The low levels of an electron and 5 charges in a centred tetrahedron

Centre 1 (charge 10) is at the origin; centres 2–5 (charge −1) are 2 from the origin along (1,1,1), (1,−1,−1), (−1,1,−1) and (−1,−1,1). They are held fixed. An electron in ℝ³, at distances r₁, …, r₅ from them, has H = −½Δ − 10/r₁ + 1/r₂ + 1/r₃ + 1/r₄ + 1/r₅ in atomic units. Which levels lie below −2.42, and in what order?

Bounds are rounded outwards (lower ones down, upper ones up). Gaps come from the printed bounds.

The point group Td makes the sites within {2–5} equivalent. Its 5 symmetry sectors are named here by a function that belongs to each, about the centroid, (s) being the invariant one; (x²−y²) is 2-fold, and (x,y,z) and (z(x²−y²)) are 3-fold. The second level of (s) is called 2(s). One s orbital on each of the 5 sites spans 2×(s) and (x,y,z), and the 15 p orbitals span (s), 3×(x,y,z), (x²−y²) and (z(x²−y²)).

Charge 10 alone has shells at −50, −25/2 and −50/9, and the others add 2.00 at its site. First-order perturbation theory within each shell is uncertified, and its states, described in brackets, needn't resemble the true ones. Matched to each sector's levels by rank, it puts 1(s) (1s) near −48.00, 2(s) (2s) near −10.50, 1(x,y,z) (2p) near −10.50, 2(x,y,z) (mostly 3p) near −3.642, 1(x²−y²) (3d) near −3.590, 3(s) (3s) near −3.573 and 3(x,y,z) (mostly 3d) near −3.465.

By Birman–Schwinger, the levels below −(2.2)²/2 are as many as the eigenvalues above 2.2 of Σ ZᵢPᵢₙ/n, where Zᵢ is site i's charge and Pᵢₙ projects on its shell n of Sturmians (hydrogen orbitals with exponent 2.2) in the inner product of −½Δ + 2.42. Past shell N, 0 ≤ 1/n ≤ 1/(N+1). The count is largest with 1/(N+1) for the charge 10 and 0 for the negative ones, and smallest the other way round. The larger count is finite once 10/(N+1) < 2.2, from N = 4 on. Interval arithmetic gives these numbers of levels in each sector, and of states in all:
N | (s) | (x,y,z) | (x²−y²) | others | states | time
2 | ≥2 | ≥1 | ≥0 | ≥0 | ≥5 | 10 ms
3 | ≥2 | ≥2 | ≥1 | ≥0 | ≥10 | 20 ms
4 | 3–4 | 3–4 | 1–2 | 0–1 | 14–23 | 30 ms
6 | 3 | 3 | 1 | 0 | 14 | 60 ms
So exactly 14 states, not counting spin, lie below −2.42.

Moving the exponent from 2.2 until a count changes encloses each level E.
level | N=4 (0.2 s) | N=8 (0.3 s) | N=13 (3.4 s) | functions | last gap/(−E)
1(s) | [−50.1, −42.3] | [−50.0, −45.6] | [−49.4, −47.0] | 246 | 5%
2(s) | [−12.4, −8.6] | [−10.9, −9.6] | [−10.81, −10.08] | 246 | 7%
3(s) | [−4.58, −2.64] | [−3.84, −3.15] | [−3.70, −3.34] | 246 | 11%
1(x,y,z) | [−12.5, −8.7] | [−11.6, −10.0] | [−10.85, −10.36] | 579 | 5%
2(x,y,z) | [−5.14, −2.89] | [−4.14, −3.44] | [−3.88, −3.57] | 579 | 9%
3(x,y,z) | [−4.68, −2.56] | [−3.96, −3.17] | [−3.66, −3.38] | 579 | 8%
1(x²−y²) | [−5.10, −2.91] | [−4.14, −3.45] | [−3.72, −3.56] | 337 | 4%
Of 15 pairs of levels in different sectors, these columns order 9, 9 and 9. N = 13 proves 1(s) < (1(x,y,z), 2(s), overlapping) < (2(x,y,z), 1(x²−y²), 3(s), 3(x,y,z), not fully ordered).

The counts are also what Lehmann's method needs. If (H−λ)(H+2.42) is negative on the span of m independent trial functions of a sector, the top m of its counted levels lie above λ. With Ritz's upper bounds, even-tempered s, p, d and f Gaussians of that symmetry give
1(s) in [−48.0022, −47.9999], 2(s) in [−10.5024, −10.4999] and 3(s) in [−3.6088, −3.6000] (104 functions, 11 s);
1(x,y,z) in [−10.5012, −10.4999], 2(x,y,z) in [−3.6543, −3.6484] and 3(x,y,z) in [−3.4917, −3.4829] (135 functions, 34 s);
1(x²−y²) in [−3.6021, −3.5930] (50 functions, 15 s).
Taking the better of each pair of bounds, 1(s) < (2(s), 1(x,y,z), overlapping) < 2(x,y,z) < (3(s), 1(x²−y²), overlapping) < 3(x,y,z).

Among the pairs of levels in different sectors that the first-order estimate orders, these bounds confirm 13 and reverse none.

With all lengths times 1.5, N = 13 gives 1(s) in [−50.0, −47.1], 2(s) in [−11.39, −10.65], 1(x,y,z) in [−11.79, −10.89], 2(x,y,z) in [−4.50, −4.15], 3(s) in [−4.35, −3.94], 1(x²−y²) in [−4.49, −4.15] and 3(x,y,z) in [−4.47, −3.99]. These enclosures don't show that any pair changes order.